Counting the bound states of the well (1 + 4r)e^(−r)

In the continuum in three dimensions, H = −∇² + V(r) (ħ = 1, mass ½), with V(r) = −12(1 + 4r)e^(−r). For E = 0, −5 and −11, limit the number N(ℓ) of levels below E with angular momentum ℓ, and the total Σ(2ℓ + 1)N(ℓ).

Limits and their constants are rounded outwards to the digits shown (lower ones down, upper ones up), before being turned into whole counts. The tables' limits and the percentages come from the printed numbers.

In t = ln r, N(ℓ) counts the levels of −d²/dt² − q below −λ², where λ = ℓ + ½ and q = r²(E − V). At E = 0, q = 12r²(1 + 4r)e^(−r), which peaks at r ≈ 2.9. As q ≤ 69.98 ≤ 8.5², only ℓ ≤ 7 can count (Hardy). Each nodal interval needs its own share of ∫q₊^p dt, where q₊ = max(q, 0) (Bargmann for p = 1, otherwise Glaser–Martin–Grosse–Thirring):
∫q₊ dt = 108, times 1/2, gives N ≤ 54.00/λ
∫q₊² dt = 5238, times 3/16, gives N ≤ 982.2/λ³
∫q₊⁴ dt = 287426475/16 ≈ 1.7964×10⁷, times 945/8192, gives N ≤ 2073000/λ⁷
Solvable wells in t, with y ∝ r^b, give both limits. Pöschl and Teller's c + Ay/(1 + y)² has ⌈(√(A + b²/4) − 2√(λ² − c))/b − ½⌉ levels. A negative count means none. Interval arithmetic proves:
(a) Aimed at ℓ = 5, y = (r/2.8)^(3/2) allows q ≥ −91.87 + 640y/(1 + y)², so N ≥ ⌈16.372 − 4√(λ² + 91.87)/3⌉.
(b) Aimed at ℓ = 0, y = (r/2.4)^(5/2) allows q ≥ −4.92 + 260y/(1 + y)², so N ≥ ⌈5.969 − 4√(λ² + 4.92)/5⌉.
(c) Aimed at ℓ = 5, y = (r/2.8)^(5/2) allows q ≤ 4.23 + 272y/(1 + y)², so N ≤ ⌈6.116 − 4√(λ² − 4.23)/5⌉ for λ² > 4.23.
(d) Aimed at ℓ = 0, y = (r/2.5)^(5/2) allows q ≤ 0.11 + 340y/(1 + y)², so N ≤ ⌈6.893 − 4√(λ² − 0.11)/5⌉.
The table has the three integral limits that depend on λ, which are to be rounded down, and the lettered ones, which are to be rounded up. Then come the range that all the limits prove, and the true N from a validated node count.
ℓ | p=1 | p=2 | p=4 | (a) | (b) | (c) | (d) | proved | N
0 | 108 | 7860 | 266000000 | 3.57 | 4.14 | none | 6.60 | 5–7 | 6
1 | 36.0 | 292 | 122000 | 3.43 | 3.82 | none | 5.73 | 4–6 | 5
2 | 21.6 | 62.9 | 3400 | 3.16 | 3.29 | 4.98 | 4.92 | 4–5 | 5
3 | 15.5 | 22.91 | 323 | 2.76 | 2.65 | 3.86 | 4.11 | 3–4 | 4
4 | 12.0 | 10.8 | 55.5 | 2.25 | 1.95 | 2.92 | 3.31 | 3 | 3
5 | 9.82 | 5.91 | 13.7 | 1.63 | 1.22 | 2.04 | 2.51 | 2–3 | 2
6 | 8.31 | 3.58 | 4.23 | 0.93 | 0.47 | 1.19 | 1.70 | 1–2 | 2
7 | 7.20 | 2.33 | 1.56 | 0.14 | −0.29 | 0.35 | 0.90 | 1 | 1
The total, 164, is bracketed by 5 + 12 + 20 + 21 + 27 + 22 + 13 + 15 = 135 and 7 + 18 + 25 + 28 + 27 + 33 + 26 + 15 = 179. For ℓ ≤ 7, Bargmann alone allows 842, and all the integrals 625. Numerically, as λ rises from ½, N drops at λ ≈ 1.0677, 2.5752, 3.9704, 5.2906, 6.5566 and 7.7811. These have Σλ ≈ 27.2416 and Σλ³ ≈ 981.943, which are 50% and 99.97% of their Lieb–Thirring limits, 54.00 and 982.2.

At E = −5, q = 12r²(1 + 4r)e^(−r) − 5r², which peaks at r ≈ 2.2 and vanishes at 3.61. As q ≤ 38.92 ≤ 6.5², only ℓ ≤ 5 can count. The integrals are about 45.029, 1226.8 and 1312600, so N ≤ 22.52/λ, 230.1/λ³ and 151500/λ⁷.
Morse's c + A(2y − y²) has ⌈(√A − √(λ² − c))/|b| − ½⌉ levels.
(a) Aimed at ℓ = 4, y = (r/2.2)^(3/2) allows q ≥ −6.52 + 45(2y − y²), so N ≥ ⌈3.972 − 2√(λ² + 6.52)/3⌉.
(b) Aimed at ℓ = 0, y = (r/2.2)² allows q ≥ −0.21 + 39(2y − y²), so N ≥ ⌈2.622 − √(λ² + 0.21)/2⌉.
(c) Aimed at ℓ = 4, y = (r/2)⁴ allows q ≤ 10.31 + 128y/(1 + y)², so N ≤ ⌈2.373 − √(λ² − 10.31)/2⌉ for λ² > 10.31.
(d) Aimed at ℓ = 0, y = (r/1.7)³ allows q ≤ 0.2 + 208y/(1 + y)², so N ≤ ⌈13/3 − 2√(λ² − 0.2)/3⌉.
ℓ | p=1 | p=2 | p=4 | (a) | (b) | (c) | (d) | proved | N
0 | 45.1 | 1850 | 19400000 | 2.23 | 2.28 | none | 4.19 | 3–5 | 3
1 | 15.1 | 68.2 | 8870 | 1.99 | 1.83 | none | 3.38 | 2–4 | 3
2 | 9.01 | 14.8 | 249 | 1.58 | 1.35 | none | 2.70 | 2–3 | 2
3 | 6.44 | 5.37 | 23.6 | 1.08 | 0.85 | 1.68 | 2.02 | 2 | 2
4 | 5.01 | 2.53 | 4.06 | 0.52 | 0.36 | 0.80 | 1.35 | 1 | 1
5 | 4.10 | 1.39 | 0.996 | −0.08 | −0.14 | 0.15 | 0.68 | 0 | 0
The total, 45, is bracketed by 3 + 6 + 10 + 14 + 9 = 42 and 5 + 12 + 15 + 14 + 9 = 55.

At E = −11, q = 12r²(1 + 4r)e^(−r) − 11r², which peaks at r ≈ 1.6 and vanishes at 2.48. As q ≤ 17.76 ≤ 4.5², only ℓ ≤ 3 can count. The integrals are about 17.9763, 221.81 and 49116, so N ≤ 8.989/λ, 41.59/λ³ and 5666/λ⁷.
(a) Aimed at ℓ = 2, y = (r/1.6)^(3/2) allows q ≥ −6.79 + 24(2y − y²), so N ≥ ⌈2.765 − 2√(λ² + 6.79)/3⌉.
(b) Aimed at ℓ = 0, y = (r/1.7)² allows q ≥ −0.28 + 17(2y − y²), so N ≥ ⌈1.561 − √(λ² + 0.28)/2⌉.
(c) Aimed at ℓ = 2, y = (r/1.5)⁴ allows q ≤ 3.13 + 64y/(1 + y)², so N ≤ ⌈1.562 − √(λ² − 3.13)/2⌉ for λ² > 3.13.
(d) Aimed at ℓ = 0, y = (r/1.4)³ allows q ≤ 0.04 + 80y/(1 + y)², so N ≤ ⌈2.524 − 2√(λ² − 0.04)/3⌉.
ℓ | p=1 | p=2 | p=4 | (a) | (b) | (c) | (d) | proved | N
0 | 17.98 | 333 | 726000 | 0.99 | 1.19 | none | 2.22 | 2–3 | 2
1 | 5.993 | 12.4 | 332 | 0.76 | 0.76 | none | 1.54 | 1–2 | 1
2 | 3.60 | 2.67 | 9.29 | 0.35 | 0.28 | 0.68 | 0.87 | 1 | 1
3 | 2.57 | 0.98 | 0.89 | −0.15 | −0.21 | 0.06 | 0.20 | 0 | 0
The total, 10, is bracketed by 2 + 3 + 5 = 10 and 3 + 6 + 5 = 14.